A decomino in the magnetic field B = 2

· · · · · ■
■ ■ ■ ■ ■ ■
■ ■ ■ · · ·

These unit squares have the origin at the picture's lower left corner. Bound the lowest eigenvalue λ₁ of the continuum (−i∇ − A)², with curl A = B and hard walls.

Bounds, including that on |A|, are rounded outwards (lower ones down, upper ones up). Percentages come from the printed bounds.

The flux is 2×10/2π = 3.18 quanta. Take A = B(0.1x − 0.8y + 0.8, 0.2x − 0.1y − 0.5).

hull corner | A/B | squared
(0, 2) | (−0.8, −0.7) | 1.13
(0, 0) | (0.8, −0.5) | 0.89
(3, 0) | (1.1, 0.1) | 1.22
(6, 1) | (0.6, 0.6) | 0.72
(6, 3) | (−1, 0.4) | 1.16
(5, 3) | (−1.1, 0.2) | 1.25

So |A| ≤ 1.12B, and by the triangle inequality no √λₙ moves faster than 1.12 per unit of B. If the bound so carried for level n exceeds Ritz value n − 1, Lehmann–Goerisch restores tight lower bounds below n. Each step thus spends at least one level. At B = 0, where Lehmann–Goerisch starts the chain from Liu's bound on a higher level, 3.4976 ≤ λ₁ ≤ 3.4978. Each row carries one bound to the next field, checks it against the Ritz value below it, and encloses λ₁ there.

at the old B | new B | carried bound | Ritz | λ₁
λ₂₀ ≥ 36.56 | 0.24 | (√36.56 − 0.2688)² ≥ 33.38 | λ₁₉ ≤ 32.82 | 3.502 to 3.503
λ₁₉ ≥ 32.53 | 0.28 | (√32.53 − 0.0448)² ≥ 32.02 | λ₁₈ ≤ 31.54 | 3.504 to 3.505
λ₁₇ ≥ 30.73 | 0.4 | (√30.73 − 0.1344)² ≥ 29.25 | λ₁₆ ≤ 28.85 | 3.512 to 3.513
λ₁₆ ≥ 28.61 | 0.54 | (√28.61 − 0.1568)² ≥ 26.95 | λ₁₅ ≤ 26.68 | 3.523 to 3.525
λ₁₄ ≥ 26.39 | 0.76 | (√26.39 − 0.2464)² ≥ 23.91 | λ₁₃ ≤ 23.55 | 3.549 to 3.550
λ₁₂ ≥ 23.12 | 0.98 | (√23.12 − 0.2464)² ≥ 20.81 | λ₁₁ ≤ 20.69 | 3.583 to 3.585
λ₁₁ ≥ 20.61 | 1.14 | (√20.61 − 0.1792)² ≥ 19.01 | λ₁₀ ≤ 18.77 | 3.614 to 3.615
λ₁₀ ≥ 18.74 | 1.32 | (√18.74 − 0.2016)² ≥ 17.03 | λ₉ ≤ 16.89 | 3.653 to 3.654
λ₉ ≥ 16.83 | 1.44 | (√16.83 − 0.1344)² ≥ 15.74 | λ₈ ≤ 15.66 | 3.683 to 3.684
λ₈ ≥ 15.61 | 1.6 | (√15.61 − 0.1792)² ≥ 14.22 | λ₇ ≤ 14.12 | 3.726 to 3.727
λ₇ ≥ 14.06 | 1.82 | (√14.06 − 0.2464)² ≥ 12.27 | λ₆ ≤ 12.10 | 3.792 to 3.793
λ₆ ≥ 12.08 | 1.86 | (√12.08 − 0.0448)² ≥ 11.77 | λ₅ ≤ 11.72 | 3.805 to 3.806
λ₅ ≥ 11.68 | 2 | (√11.68 − 0.1568)² ≥ 10.63 | λ₄ ≤ 9.966 | 3.85272 to 3.85284

After 13 steps with 1036 quintic functions (2.9 s), 3.85272 ≤ λ₁ ≤ 3.85284, a width of 0.034% of the magnetic shift, which is about 3.85284 − 3.4976 = 0.35524. Also 6.376 ≤ λ₂ ≤ 6.378 and 9.456 ≤ λ₃ ≤ 9.468. The Landau bound λ₁ ≥ B reaches 52% of λ₁, and the diamagnetic bound, which is the field-free 3.4976, reaches 91%. Uncertified, the field-free state has the position covariance C ≈ [0.321, 0.009; 0.009, 0.131], so its shift B² det C/tr C ≈ 0.371 in the best linear gauge is 1.04 times the true one.